Weighted clusters for the spin-1/2 XXZ model on the pendant-spin body-centred cubic lattice, J = (1, 1), Δ = 0.5

Spins 1/2 sit on the infinite body-centred cubic lattice with one extra site hanging from every site. Its 3D cell has two sites (A, B), and A(1,0,0) is A shifted by (1,0,0) cells. Each cell's five bonds form two symmetry classes:
class 1, J₁ = 1: A–A(1,0,0), A–A(0,1,0), A–A(0,0,1), A–A(1,1,1) (making a connected net)
class 2, J₂ = 1: A–B (to the pendant sites, making dimers)
H = Σ J (SˣᵢSˣⱼ + SʸᵢSʸⱼ + Δ SᶻᵢSᶻⱼ) counts each bond once, with Δ = 0.5 and ħ = 1. Bound the ground-state energy per site, e.

Bounds are rounded outwards (lower ones down, upper ones up). Unless stated otherwise, gaps and percentages come from the printed numbers.

Let t₁, t₂ be the means of ⟨SˣSˣ + SʸSʸ⟩ over each class and z₁, z₂ those of ⟨SᶻSᶻ⟩ over each class. Then e = 2t₁ + 0.5 t₂ + z₁ + 0.25 z₂. One bond splits by its total Sᶻ, with levels −0.625, 0.375, 0.125. Term by term, e ≥ −(5/2) × 0.625 = −1.5625.

Any state bounds e from above. These repeat a unit along the given cell vectors, perhaps with commuting or disjoint gates on top, so that interval arithmetic can evaluate them on the infinite lattice.
optimized unit | repeated by | e ≤
four unentangled spins | (1,1,0) (1,0,1) (0,1,1) | −0.625 + 10⁻⁶
four spins with 10 commuting gates exp(−iθSᶻSᶻ), one a bond, in local axes | (1,1,0) (1,0,1) (0,1,1) | −0.6757
one 16-site cluster | (2,2,2) (1,0,−1) (0,2,0) | −0.6569
one 16-site cluster joined by two 4-site gates | (2,2,2) (1,0,−1) (0,2,0) | −0.6658

For Anderson's cluster bound, spread one cell's total couplings, 4 for t₁, 1 for t₂, 2 for z₁ and 0.5 for z₂, over the matching terms in a cluster, to make an operator W. Averaged over its symmetry copies, ⟨W⟩ = 2e in the ground state, so e ≥ λ/2 for its lowest eigenvalue λ. The weights can be tuned, and other terms added with weights that cancel over equivalent places, since neither changes that average. These are six of 41 clusters tried with tuned weights, each the best trade-off of bound and simplicity in its size range, except III, picked as a weaker contrast:
I, a class-2 bond with three of its eight neighbours: A, B, A(0,−1,0), A(0,0,−1), A(1,1,1)
II, A with six of its nine neighbours: A, A(−1,0,0), A(1,0,0), A(0,−1,0), A(0,0,−1), A(1,1,1), B
III, a class-1 square with four of its 26 neighbours: A, A(1,0,0), A(1,1,0), A(0,1,0), A(0,0,−1), A(1,1,1), B, B(1,1,0)
IV, A with eight of its nine neighbours: A, A(−1,0,0), A(0,−1,0), A(0,0,−1), A(1,1,1), A(0,1,0), A(0,0,1), A(−1,−1,−1), B
V, A with its nine neighbours: A, B, A(1,0,0), A(−1,0,0), A(0,1,0), A(0,−1,0), A(0,0,1), A(0,0,−1), A(1,1,1), A(−1,−1,−1)
VI, a class-1 bond with twelve of its 16 neighbours: A, A(1,0,0), B, B(1,0,0), A(0,−1,0), A(0,0,−1), A(1,1,1), A(1,1,0), A(1,0,1), A(0,−1,−1), A(0,1,0), A(0,0,1), A(−1,−1,−1), A(−1,0,0)

The table has certified lower bounds on e, with the number of free weights in brackets. The gap is from a row's best bound to the best trial state's energy, relative to that energy's magnitude, 0.6757.
cluster | sites | bonds by class | equal weights | tuned weights | added pair terms | added four-site terms | gap | seconds
I | 5 | 3+1 | −0.8508 | none free | none free | none free | 26% | <0.1
II | 7 | 5+1 | −0.7769 | −0.7769 (4) | −0.7769 (10) | −0.7769 (41) | 15% | 0.4
III | 8 | 8+2 | −0.7968 | none free | −0.7858 (2) | −0.7857 (3) | 16% | 1
IV | 9 | 7+1 | −0.7446 | −0.7446 (4) | −0.7446 (14) | not run | 10% | 0.3
V | 10 | 8+1 | −0.7367 | none free | none free | none free | 9.0% | 0.6
VI | 14 | 20+2 | −0.7899 | −0.7221 (14) | −0.7099 (46)* | not run | 5.1% | 59
A * marks a search that stopped early. On VI, tuned weights close 59% of the gap from −0.7899 and added pair terms 11%. The 7 sites of II beat the 8 of III by 0.0088.

Number the sites of VI from 1 to 14. Each row's terms share its weight evenly.
for | terms | equal weight | mean in a ground state of that W | tuned weight
t₁ | 1–2 | 0.2 | −0.172 | 1.8
t₁ | 1–5, 1–6, 1–7 | 0.6 | −0.239 | 0.86
t₁ | 1–11, 1–12, 1–13 | 0.6 | −0.244 | 0.88
t₁ | 1–14 | 0.2 | −0.265 | 0.27
t₁ | 2–8, 2–9, 2–10 | 0.6 | −0.188 | 0.47
t₁ | 5–9, 5–10, 6–8, 6–10, 7–8, 7–9 | 1.2 | −0.288 | −0.17
t₁ | 8–11, 9–12, 10–13 | 0.6 | −0.324 | −0.11
t₂ | 1–3 | 0.5 | −0.345 | 0.77
t₂ | 2–4 | 0.5 | −0.422 | 0.23
z₁ | 1–2 | 0.1 | −0.018 | −1.1
z₁ | 1–5, 1–6, 1–7 | 0.3 | −0.025 | 1.07
z₁ | 1–11, 1–12, 1–13 | 0.3 | −0.025 | 1.05
z₁ | 1–14 | 0.1 | −0.024 | 0.38
z₁ | 2–8, 2–9, 2–10 | 0.3 | −0.030 | 0.38
z₁ | 5–9, 5–10, 6–8, 6–10, 7–8, 7–9 | 0.6 | −0.070 | 0.12
z₁ | 8–11, 9–12, 10–13 | 0.3 | −0.091 | 0.1
z₂ | 1–3 | 0.25 | −0.097 | 0.26
z₂ | 2–4 | 0.25 | −0.178 | 0.24
Equal weights let t₁ be −0.324 on 8–11 but −0.172 on the equivalent 1–2. Tuning gives these two terms the weights −0.037 and 1.8, and both means become −0.264 in a mixture of the tuned W's lowest states. For total Sᶻ = 0, 1, 2, 3, 4, W's lowest levels are −1.4441, −1.4442, −1.4388, −1.4257, −1.4033, and no other sector goes below the least of them. With these rounded weights, interval Cholesky factorization proves W ≥ −1.4442, so e ≥ −0.7221.

That optimum still tells apart operators that the lattice makes equivalent. Added terms equalize the sets (a), (b) and (c) in turn, each the best of up to four tried, using twelve of the 32 further free weights.
set | added terms | mean just before its turn | weight
(a) | SˣSˣ + SʸSʸ on 1–8, 1–9, 1–10 | 0.233 | −0.6
(a) | SˣSˣ + SʸSʸ on 2–5, 2–6, 2–7 | 0.254 | −0.06
(a) | SˣSˣ + SʸSʸ on 5–12, 5–13, 6–11, 6–13, 7–11, 7–12 | 0.260 | 0.31
(a) | SˣSˣ + SʸSʸ on 11–14, 12–14, 13–14 | 0.260 | 0.35
(b) | SˣSˣ + SʸSʸ on 1–4 | 0.242 | −0.38
(b) | SˣSˣ + SʸSʸ on 2–3 | 0.269 | 0.04
(b) | SˣSˣ + SʸSʸ on 3–5, 3–6, 3–7 | 0.256 | 0.07
(b) | SˣSˣ + SʸSʸ on 3–11, 3–12, 3–13 | 0.261 | 0.28
(b) | SˣSˣ + SʸSʸ on 3–14 | 0.258 | 0.16
(b) | SˣSˣ + SʸSʸ on 4–8, 4–9, 4–10 | 0.256 | −0.17
(c) | Sᶻ₂Sᶻ₁₁, Sᶻ₂Sᶻ₁₂, Sᶻ₂Sᶻ₁₃ | −0.021 | 0.13
(c) | Sᶻ₅Sᶻ₆, Sᶻ₅Sᶻ₇, Sᶻ₆Sᶻ₇ | −0.025 | 0.03
(c) | Sᶻ₅Sᶻ₁₄, Sᶻ₆Sᶻ₁₄, Sᶻ₇Sᶻ₁₄ | −0.027 | −0.14
(c) | Sᶻ₈Sᶻ₉, Sᶻ₈Sᶻ₁₀, Sᶻ₉Sᶻ₁₀ | 0.006 | 0.15
(c) | Sᶻ₁₁Sᶻ₁₂, Sᶻ₁₁Sᶻ₁₃, Sᶻ₁₂Sᶻ₁₃ | −0.031 | −0.17
The 18 earlier weights are now 0.99, 0.89, 1.73, 0.87, −0.28, −0.13, −0.07, 1.02, −0.02, −0.29, 1.24, 0.33, −0.17, 0.66, 0.15, 0.08, 0.23, 0.27. With this rounding, W ≥ −1.4273, so e ≥ −0.7137, a gain of 0.0084. With unrounded weights, the three steps bring 50%, 32% and 18% of the gain. The table's −0.7099 comes from a separate certificate, with all 46 free weights tuned to seven decimals.

The best lower bound is the table's entry for VI with added pair terms, whose certificate isn't printed. So −0.7099 ≤ e ≤ −0.6757, which is 0.0507 to 0.0849 below the unentangled state's −0.625. Quantum Monte Carlo on 1024 sites at temperature 1/40 gives an uncertified −0.6793 ± 0.0001, 89% of the way from the lower bound to the upper.
uncertified mean | optimum of cluster VI | best trial state | difference × coefficient in e
t₁ | −0.2633 | −0.2498 | 0.0270
t₂ | −0.2899 | −0.2870 | 0.0015
z₁ | −0.0260 | −0.0214 | 0.0046
z₂ | −0.0484 | −0.0449 | 0.0009
The last column adds up to 0.0340, which differs from cluster VI's gap of 0.0342 as its optimum's means are only approximate.

Reusing cluster V, without added terms, at other values of Δ gives these bounds, beside its uncertified means:
Δ | e ≥ | t₁ | t₂ | z₁ | z₂
−0.1 | −0.6903 | −0.27 | −0.30 | −0.02 | −0.05
0.1 | −0.7055 | −0.27 | −0.31 | −0.02 | −0.06
0.3 | −0.7210 | −0.27 | −0.31 | −0.02 | −0.06
0.7 | −0.7527 | −0.27 | −0.32 | −0.02 | −0.07
0.9 | −0.7690 | −0.27 | −0.33 | −0.02 | −0.08
1.3 | −0.9353 | −0.07 | −0.16 | −0.22 | −0.23
Used as a trial state at another Δ, the original ground state has energy e + (2z₁ + 0.5 z₂)(Δ − 0.5), which can't be below that row's bound. Since e ≤ −0.6757, Δ = 0.9 gives 2z₁ + 0.5 z₂ ≥ (−0.7690 + 0.6757)/0.4 ≥ −0.234 and Δ = −0.1 gives 2z₁ + 0.5 z₂ ≤ (−0.6903 + 0.6757)/(−0.6) ≤ 0.025.